Adding strictly correlated electrons to 6 sites of a triangular lattice

A finite lattice model has any number of electrons, at most one per site. Along two unit vectors at 60°, the sites are A (1,0), B (1,1), C (0,2), D (5,0), E (6,1), F (5,2):

  A       D
   B         E
  C         F

The softened Coulomb pair energy 120/√(r² + 1) is rounded to w = 85, 60, 54, 32, 29, 27, 26, 24, 22, 21 at squared distances r² = 1, 3, 4, 13, 16, 19, 21, 25, 28, 31. For 0 ≤ x ≤ 0.7 the mean occupations are ρ = A 0.2 + x, B 0.7, C 0.5, D x, E 0.3 + x, F 0.4. A plan is a mixture of configurations (lists of occupied sites) with these means, and V(x) is the least mean repulsion of any plan.

The pair energies are
   B  C  D  E  F
A 85 60 29 21 22
B    85 32 24 26
C       27 21 24
D          60 54
E             85

Lower bounds. For a potential u on the sites, let c be the least of repulsion minus summed u over the 64 configurations. Averaging over a plan gives V(x) ≥ c + Σ u_i ρ_i(x), a line of slope u_A + u_D + u_E. Each u below is optimal at the stated x, and a configuration that attains c is in brackets.
1. At x = 0, u = (81, 106, 103, 48, 42, 44) has c = 102 − 226 = −124 (ACE) and Σuρ = 172.1 + 171x, so V ≥ 48.1 + 171x.
2. At x = 0.7, u = (192, 223, 190, 173, 188, 185) has c = 453 − 978 = −525 (ABCEF) and Σuρ = 419.9 + 553x, so V ≥ −105.1 + 553x.
3. Lines 1 and 2 cross at x ≈ 0.40, where u = (134, 164, 134, 118, 135, 133) has c = 263 − 566 = −303 (ABEF) and Σuρ = 302.3 + 387x, so V ≥ −0.7 + 387x.
4. Lines 1 and 3 cross at x ≈ 0.23, where u = (107, 135, 107, 86, 77, 80) has c = 130 − 319 = −189 (ABE) and Σuρ = 224.5 + 270x, so V ≥ 35.5 + 270x.
5. Lines 2 and 3 cross at x ≈ 0.63, where u = (168, 199, 166, 121, 136, 133) has c = 296 − 669 = −373 (ABCE) and Σuρ = 349.9 + 425x, so V ≥ −23.1 + 425x.
6. Lines 1 and 4 cross at x ≈ 0.13, where u = (107, 135, 108, 55, 45, 49) has c = 133 − 291 = −158 (ABF) and Σuρ = 203 + 207x, so V ≥ 45 + 207x.
7. Lines 3 and 4 cross at x ≈ 0.31, where u = (132, 160, 132, 111, 128, 131) has c = 130 − 420 = −290 (ABE) and Σuρ = 295.2 + 371x, so V ≥ 5.2 + 371x.
8. Lines 3 and 5 cross at x ≈ 0.59, where u = (136, 167, 135, 120, 135, 133) has c = 248 − 556 = −308 (ABDF) and Σuρ = 305.3 + 391x, so V ≥ −2.7 + 391x.
9. Lines 2 and 5 cross at x ≈ 0.64, where u = (192, 223, 190, 145, 160, 157) has c = 453 − 922 = −469 (ABCEF) and Σuρ = 400.3 + 497x, so V ≥ −68.7 + 497x.
10. Lines 1 and 6 cross at x ≈ 0.09, where u = (83, 111, 106, 53, 45, 47) has c = 102 − 234 = −132 (ACE) and Σuρ = 179.6 + 181x, so V ≥ 47.6 + 181x.
11. Lines 4 and 6 cross at x ≈ 0.15, where u = (107, 135, 108, 86, 76, 80) has c = 133 − 322 = −189 (ABF) and Σuρ = 224.7 + 269x, so V ≥ 35.7 + 269x.
12. Lines 3 and 7 cross at x ≈ 0.37, where u = (132, 160, 132, 116, 133, 131) has c = 130 − 425 = −295 (ABE) and Σuρ = 296.7 + 381x, so V ≥ 1.7 + 381x.
13. Lines 3 and 8 cross at x = 0.5, where u = (135, 166, 135, 119, 135, 133) has c = 263 − 569 = −306 (ABEF) and Σuρ = 304.4 + 389x, so V ≥ −1.6 + 389x.

Upper bounds. At both ends, and wherever the highest line changes, a plan attains it:
x = 0: 0.4 BF + 0.2 BC + 0.1 AC + 0.1 ACE + 0.1 BE + 0.1 CE costs 0.4·26 + 0.2·85 + 0.1·60 + 0.1·102 + 0.1·24 + 0.1·21 = 48.1.
Lines 1 and 10, x = 0.5/10 = 0.05: 0.4 BF + 0.25 ACE + 0.2 BC + 0.1 BE + 0.05 CD costs 0.4·26 + 0.25·102 + 0.2·85 + 0.1·24 + 0.05·27 = 56.65.
Lines 10 and 6, x = 2.6/26 = 0.1: 0.4 BF + 0.3 ACE + 0.1 BC + 0.1 BCE + 0.1 BD costs 0.4·26 + 0.3·102 + 0.1·85 + 0.1·130 + 0.1·32 = 65.7.
Lines 6 and 11, x = 9.3/62 = 0.15: 0.3 BF + 0.25 ACE + 0.2 BCE + 0.15 BD + 0.05 ABF + 0.05 ACF costs 0.3·26 + 0.25·102 + 0.2·130 + 0.15·32 + 0.05·133 + 0.05·106 = 76.05.
Lines 11 and 4, x = 0.2: 0.3 ACE + 0.2 BCE + 0.2 BF + 0.1 ABF + 0.1 BD + 0.1 BDF costs 0.3·102 + 0.2·130 + 0.2·26 + 0.1·133 + 0.1·32 + 0.1·112 = 89.5.
Lines 4 and 7, x = 30.3/101 = 0.3: 0.3 ACE + 0.3 BDF + 0.2 BCE + 0.1 ABE + 0.1 ABF costs 0.3·102 + 0.3·112 + 0.2·130 + 0.1·130 + 0.1·133 = 116.5.
Lines 7 and 12, x = 3.5/10 = 0.35: 0.25 ABE + 0.25 BDF + 0.2 BCE + 0.15 ACE + 0.1 ACDF + 0.05 ACEF costs 0.25·130 + 0.25·112 + 0.2·130 + 0.15·102 + 0.1·216 + 0.05·233 = 135.05.
Lines 12 and 3, x = 2.4/6 = 0.4: 0.3 ABE + 0.2 BCE + 0.2 BDF + 0.1 ACDE + 0.1 ACDF + 0.1 ACEF costs 0.3·130 + 0.2·130 + 0.2·112 + 0.1·218 + 0.1·216 + 0.1·233 = 154.1.
Lines 3 and 13, x = 0.9/2 = 0.45: 0.2 ABE + 0.2 ACDE + 0.2 BCE + 0.15 ABEF + 0.15 BDF + 0.1 ACDF costs 0.2·130 + 0.2·218 + 0.2·130 + 0.15·263 + 0.15·112 + 0.1·216 = 173.45.
Lines 13 and 8, x = 1.1/2 = 0.55: 0.25 ABEF + 0.2 ABE + 0.2 ACDE + 0.2 BCDE + 0.1 ACDF + 0.05 BDF costs 0.25·263 + 0.2·130 + 0.2·218 + 0.2·249 + 0.1·216 + 0.05·112 = 212.35.
Lines 8 and 5, x = 20.4/34 = 0.6: 0.3 ABEF + 0.3 ACDE + 0.2 BCDE + 0.1 ABDF + 0.1 ABE costs 0.3·263 + 0.3·218 + 0.2·249 + 0.1·248 + 0.1·130 = 231.9.
Lines 5 and 9, x = 45.6/72 = 19/30: 1/3 ABEF + 0.3 ACDE + 1/6 BCDE + 0.1 ABDE + 1/15 ABDF + 1/30 ABCE costs (1/3)·263 + 0.3·218 + (1/6)·249 + 0.1·251 + (1/15)·248 + (1/30)·296 = 3691/15.
Lines 9 and 2, x = 36.4/56 = 0.65: 0.3 ABEF + 0.3 ACDE + 0.15 ABDE + 0.15 BCDE + 0.05 ABCEF + 0.05 ABDF costs 0.3·263 + 0.3·218 + 0.15·251 + 0.15·249 + 0.05·453 + 0.05·248 = 254.35.
x = 0.7: 0.3 ABDE + 0.2 ABEF + 0.2 ACDE + 0.1 ABCEF + 0.1 ACDEF + 0.1 BCDE costs 0.3·251 + 0.2·263 + 0.2·218 + 0.1·453 + 0.1·403 + 0.1·249 = 282.
Mixing neighbouring plans attains it in between, so V is exact throughout. Its greatest sag below its end-to-end chord is 31.84, and relative to that the largest gap was 119% with 2 lines, 31% with 3, 4.7% with 4 or 5, 3.0% with 6, 1.6% with 7 or 8, 1.1% with 9, 0.59% with 10 or 11 and 0.31% with 12.

At a kink two potentials are optimal, so their difference stops a combination of counts n from fluctuating:
x | slope | in every optimal plan
0.05 | 171 → 181 | 5n(BD) + 3n(CEF) + 2n(A) = 8, and also n(ABD) = 1
0.1 | 181 → 207 | 12n(AB) + n(CDF) = 13
0.15 | 207 → 269 | n(DEF) = 1
0.2 | 269 → 270 | n(E) − n(C) = 0
0.3 | 270 → 371 | 51n(EF) + 25n(ABCD) = 101
0.35 | 371 → 381 | n(DE) = 1
0.4 | 381 → 387 | 2n(B) + n(ACDEF) = 4
0.45 | 387 → 389 | 2n(B) + n(ACD) = 3
0.55 | 389 → 391 | n(ABD) = 2
0.6 | 391 → 425 | 32n(AB) + 31n(C) + n(DE) = 65, and also n(ABC) = 2
19/30 | 425 → 497 | n(ABCDEF) = 4
0.65 | 497 → 553 | n(DEF) = 2
For any bias b between 270 and 371, V(x) − bx is least at x = 0.3. Of the slope's overall rise of 382, the kinks where the total number is sharp carry 101 at x = 0.3 (three electrons) and 72 at x = 19/30 (four electrons).